⁶¹Zn in the p3/2–f5/2–p1/2–g9/2 shell model with a quadrupole force, spin 1/2

⁶¹Zn is modelled as two protons and three neutrons outside an inert ⁵⁶Ni core, in the finite basis of the orbits 1p3/2, 0f5/2, 1p1/2 and 0g9/2 at ε = 0, 0.8, 1.1 and 3.5 MeV. They interact only through the force −0.05 MeV·(r₁r₂/b²)² P₂(cos θ₁₂) between distinct nucleons, for oscillator orbitals of length b. Bound E, the lowest of the 1,214 levels with spin I = 1/2 and either parity.

After allowing for any numerical error, bounds are rounded outwards (lower ones down, upper ones up). Gaps come from the printed numbers.

Some diagonal elements of the interaction V, in MeV:
p3/2–p3/2, J = 0…3: −0.203, −0.041, 0.121, −0.041
p3/2–f5/2, J = 1…4: −0.174, 0.050, 0.101, −0.075 (T = 0) and −0.150, −0.004, 0.154, −0.041 (T = 1)
f5/2–f5/2, J = 0…5: −0.231, −0.152, −0.023, 0.096, 0.116, −0.083
Between J = 0 pairs in p3/2, f5/2, p1/2, g9/2, V ≈ [−0.203, −0.049, −0.286, 0; −0.049, −0.231, −0.242, 0; −0.286, −0.242, 0, 0; 0, 0, 0, −0.367].

Average over all determinants of protons (p3/2)², neutrons (p3/2)³. Pair counts times means of the unrounded V, isospin 0 then 1, are 3.75·(−0.041) + 6.25·0.068 for p3/2–p3/2. With Σε = 0, this centroid, taken without regard to spin, is 0.27.

H is the sum over 10 pairs of V + (ε₁ + ε₂)/4, whose lowest eigenvalues, with their (J, T), are at least −0.333 (0⁺, 1), −0.279 (1⁺, 0), −0.200 (1⁺, 0) and −0.096 (2⁺, 1). So E ≥ 10·(−0.333) ≥ −3.33. By Sasaki's bound one pair state holds at most (5 − 1)/2 = 2 pairs, so filling the multiplets gives E ≥ 6·(−0.333) + 4·(−0.279) ≥ −3.12.

Minimizing ⟨H⟩ over two-body density matrices that obey necessary conditions gives a lower bound. Coupled to good angular momentum, the matrix has 133 entries, with ⟨I²⟩ = 3/4 and ⟨T²⟩ ≥ 3/4. D, Q and G require ⟨O†O⟩ ≥ 0 for O = aa, a†a† and a†a, and T1 and T2 require ⟨O†O + OO†⟩ ≥ 0 for a†a†a† and a†a†a, in blocks labelled by the rank, parity and isospin of O. Where a row's optimum clearly violates a block not yet imposed, one is named.
conditions | blocks, largest size | E ≥ | gap | violated eigenvalue | time
D | 26, 6 | −1.99 | 237% | G(3⁺, 0): −0.55 | 40 ms
DQ | 52, 6 | −1.96 | 233% | G(3⁺, 0): −0.61 | 80 ms
DG | 58, 9 | −0.94 | 81% | T2(3/2⁻, 1/2): −0.083 | 0.1 s
DQG | 84, 9 | −0.94 | 81% | T2(3/2⁻, 1/2): −0.083 | 0.2 s
+T1 | 130, 34 | −0.93 | 79% | T2(3/2⁻, 1/2): −0.047 | 1 s
+T2 | 181, 102 | −0.84 | 66% | – | 13 s
From above, diagonalization in the better parity sector (14,899 states, 2 s) gives −0.40. So −0.84 ≤ E ≤ −0.40 MeV, with the lower bound from the +T2 row, whose own certificate isn't printed. Gaps to that upper bound are shares of 0.67 MeV, the trial state's gain below the centroid.

In the trial state, the DQG certificate's squares make up its gap of 0.54 MeV (G 74%, D 26%). Of its 32 G blocks, these matter most. Listed, from unrounded values, are the lowest eigenvalue at the DQ optimum, the MeV lost if the block is dropped, and its squares' value in the trial state.
block | eigenvalue | loss | value
(1⁺, 0) | −0.49 | 0.35 | 0.09
(1⁺, 1) | −0.40 | 0.14 | 0.20
(2⁺, 0) | −0.49 | 0.083 | 0.08

The orbits' occupations (uncertified), and the number of pairs in the fullest J = 0 isotriplet:
optimum | p3/2 | f5/2 | p1/2 | g9/2 | pairs
DQ | 4.00 | 0.44 | 0.56 | <0.001 | 5.92
DQG | 3.81 | 0.75 | 0.44 | <0.001 | 2.18
+T1 | 3.73 | 0.84 | 0.44 | <0.001 | 2.20
+T2 | 3.96 | 0.62 | 0.41 | <0.001 | 1.94
diagonalization | 3.34 | 1.00 | 0.66 | 0 | 1.27

With ⟨H⟩ ≤ −0.39 (just above the upper bound) added, the last rung proves that the lowest state has, on average, 2.37 to 4.98 nucleons in p3/2, 0.00 to 1.98 in f5/2, 0.00 to 1.31 in p1/2 and 0.00 to 0.17 in g9/2.